Moment hierarchy for the transverse-field Ising ferromagnet on the bilayer dice lattice, J = (−1, −1, −1), h = 5

Spins 1/2 with Pauli matrices X, Y, Z sit on the infinite bilayer dice lattice. Its 2D cell has six sites (A1, A2, B1 to B4), and B2(1,0) is B2 shifted by (1,0) cells. Each cell's 15 bonds form three symmetry classes:
class 1, J₁ = −1: A1–B2, A1–B2(1,0), A1–B2(0,1), A1–B3, A1–B3(−1,0), A1–B3(0,−1), A2–B1, A2–B1(1,0), A2–B1(0,1), A2–B4, A2–B4(−1,0), A2–B4(0,−1) (in a layer, making separate nets)
class 2, J₂ = −1: B1–B2, B3–B4 (rungs, making dimers)
class 3, J₃ = −1: A1–A2 (rungs, making dimers)
H = Σ J ZᵢZⱼ − h Σ Xᵢ counts each bond once, with h = 5. Bound the ground-state energy per site, e.

Bounds and proved ranges are rounded outwards (lower ends down, upper ends up). Gaps and percentages come from the printed numbers.

Let z₁, z₂, z₃ be the means of ⟨ZZ⟩ over each class and x(A), x(B) those of ⟨X⟩ over each letter's sites. Then e = −2z₁ − (1/3)z₂ − (1/6)z₃ − (5/3)x(A) − (10/3)x(B). Squares give a first bound. Products are symmetrized, so that anticommuting strings cancel, and a string outside H is bounded by ±1.
Call A1 site 0 and B2, B3, B2(1,0), B2(0,1), B3(−1,0), B3(0,−1), A2 sites 1 to 7, with T₁ = Z₀Z₁+Z₀Z₂+Z₀Z₃+Z₀Z₄+Z₀Z₅+Z₀Z₆, T₂ = Z₀Z₇ and T₃ = X₀. For V = −1.12 + 0.07 T₁ + 0.1 T₂ + T₃,
  0 ≤ V² = 1.2544 − 0.1568 T₁ − 0.224 T₂ − 2.24 T₃ + 0.0049 T₁² + 0.014 T₁T₂ + 0.14 T₁T₃ + 0.01 T₂² + 0.2 T₂T₃ + T₃².
On average T₁ = 6z₁, T₂ = z₃, T₃ = x(A), T₁² ≤ 36, T₁T₂ ≤ 6, T₁T₃ = 0, T₂² = 1, T₂T₃ = 0 and T₃² = 1, so −0.9408 z₁ − 0.224 z₃ − 2.24 x(A) ≥ −2.5248.
Call B1 site 0 and A2, A2(−1,0), A2(0,−1), B2 sites 1 to 4, with T₁ = Z₀Z₁+Z₀Z₂+Z₀Z₃, T₂ = Z₀Z₄ and T₃ = X₀. For V = −1.12 + 0.13 T₁ + 0.1 T₂ + T₃,
  0 ≤ V² = 1.2544 − 0.2912 T₁ − 0.224 T₂ − 2.24 T₃ + 0.0169 T₁² + 0.026 T₁T₂ + 0.26 T₁T₃ + 0.01 T₂² + 0.2 T₂T₃ + T₃².
On average T₁ = 3z₁, T₂ = z₂, T₃ = x(B), T₁² ≤ 9, T₁T₂ ≤ 3, T₁T₃ = 0, T₂² = 1, T₂T₃ = 0 and T₃² = 1, so −0.8736 z₁ − 0.224 z₂ − 2.24 x(B) ≥ −2.4945.
Multiplying by 0.744 and 125/84 and adding gives e ≥ −5.59051 + R, with the remainder R = −0.00005 z₁ − 0.00002 z₃ − 0.00011 x(A) (rounded away from zero). Since z₁ ≤ 1, z₃ ≤ 1 and x(A) ≤ 1, R ≥ −0.00018. So e ≥ −5.5907.

Any state bounds e from above. These repeat a unit along the given cell vectors, perhaps with commuting or disjoint gates on top, so that interval arithmetic can evaluate them on the infinite lattice.
optimized unit | repeated by | e ≤
six unentangled spins | (1,0) (0,1) | −5.0049
six spins with 15 commuting gates exp(−iθSᶻSᶻ), one a bond, in local axes | (1,0) (0,1) | −5.1209
one 16-site and one 2-site cluster | (1,1) (1,−2) | −5.0841
one 16-site and one 8-site cluster joined by five 4-site and one 3-site gate | (2,−2) (1,1) | −5.1222

The matrix ⟨P†Q⟩ over any list of operators is positive semidefinite in every state. A ground state averaged over symmetries keeps its energy, so entries can be equated under translations and 24 point operations, and many vanish or coincide by spin symmetries and time reversal. Optimizing over the remaining entries, or moments, is a semidefinite program, whose dual certificate is verified in interval arithmetic. Lists are centred on A1 and B1, with 1 included, and reach is the sum of an operator's sites' distances from the centre, in bonds. For example, with A1, B2, A2, B3 as sites 0 to 3, the matrix's real part includes
P \ Q | Z₀ | Z₁ | Z₂ | Z₃ | iY₀
Z₀ | 1 | z₁ | z₃ | z₁ | x(A)
Z₁ | z₁ | 1 | ⟨Z₁Z₂⟩ | ⟨Z₁Z₃⟩ | 0
Z₂ | z₃ | ⟨Z₁Z₂⟩ | 1 | ⟨Z₁Z₂⟩ | 0
Z₃ | z₁ | ⟨Z₁Z₃⟩ | ⟨Z₁Z₂⟩ | 1 | 0
iY₀ | x(A) | 0 | 0 | 0 | 1

rung | operators added (how many at each centre) | moments | e ≥ | relative gap to −5.1222 | uncertified z₁, z₂, z₃, x(A), x(B) | seconds
1 | X, Y, Z to reach 1 (24+15); H's own bond strings to reach 1 (7+4) | 34 | −5.2244 | 2.0% | 0.25, 0.23, 0.29, 0.89, 0.93 | <0.1
2 | X, Y, Z to reach 2 (60+60) | 90 | −5.1527 | 0.60% | 0.17, 0.15, 0.20, 0.93, 0.96 | <0.1
3 | other Pauli strings on bonds to reach 1 (56+32) | 200 | −5.1469 | 0.48% | 0.15, 0.14, 0.17, 0.93, 0.96 | 0.2
4 | products of spins two steps apart to reach 2 (297+189) | 1287 | −5.1453 | 0.45% | 0.15, 0.14, 0.17, 0.94, 0.96 | 3
5 | X, Y, Z to reach 5 (348+339); H's own bond strings to reach 3 (31+25) | 3933 | −5.1358 | 0.27% | 0.12, 0.12, 0.14, 0.95, 0.97 | 33

Starting from rung 4's −5.1453, each group of operators is either dropped or extended by one shell, and the extensions' gains were used to choose rung 5:
operators | e ≥ if dropped | next reach (how many) | moments | e ≥ if extended
X, Y, Z | −5.1469 | 3 (132+123) | 1895 | −5.1376
H's own bond strings | −5.1454 | 3 (31+25) | 1572 | −5.1452
other Pauli strings on bonds | −5.1462 | 3 (248+200) | 3075 | −5.1449
products of spins two steps apart | −5.1469 | not run | – | –
Of the extensions that were run, that of X, Y, Z gains most, 0.0077 or 33% of that rung's gap.

Rung 5 raises the −5.5907 worked out above to −5.1358, with a separate certificate that isn't printed. So −5.1358 ≤ e ≤ −5.1222, which is 0.1173 to 0.1309 below the unentangled state's −5.0049. Quantum Monte Carlo on 864 sites at temperature 1/10 gives an uncertified −5.1355 ± 0.0014. Minimizing and maximizing a mean under rung 4 and e ≤ −5.1222 bounds it too.
symmetry-averaged mean | rung 5, uncertified | best trial state | proved range
z₁ | 0.122 | 0.099 | 0.073 to 0.246
z₂ | 0.119 | 0.103 | 0.010 to 0.263
z₃ | 0.136 | 0.115 | not run
x(A) | 0.952 | 0.964 | not run
x(B) | 0.973 | 0.979 | 0.917 to 0.990
ZZ on A1–B1 (2 steps) | 0.049 | not run | −0.015 to 0.196
ZZ on A1–A1(1,0) (2 steps) | 0.051 | not run | −0.017 to 0.268
ZZ on A1–B2(1,1) (3 steps) | 0.022 | not run | −0.063 to 0.205
ZZ on A1–A2(1,0) (3 steps) | 0.032 | not run | not run
ZZ on A1–B1(1,1) (4 steps) | 0.018 | not run | not run

At other values of h, rung 4 and a state with commuting gates, its repeating unit and angles chosen afresh for each row, give these bounds, beside some of the rung's uncertified means:
h | e ≥ | e ≤ | relative gap | x(A) | x(B) | ZZ on A1–B1
2 | −2.9285 | −2.9257 | 0.096% | 0.32 | 0.48 | 0.83
3 | −3.4663 | −3.4520 | 0.41% | 0.55 | 0.70 | 0.60
4 | −4.2245 | −4.1856 | 0.93% | 0.81 | 0.89 | 0.26
6 | −6.1132 | −6.1017 | 0.19% | 0.97 | 0.98 | 0.04
7 | −7.0942 | −7.0877 | 0.092% | 0.98 | 0.99 | 0.03
9 | −9.0715 | −9.0687 | 0.031% | 0.99 | 0.99 | 0.01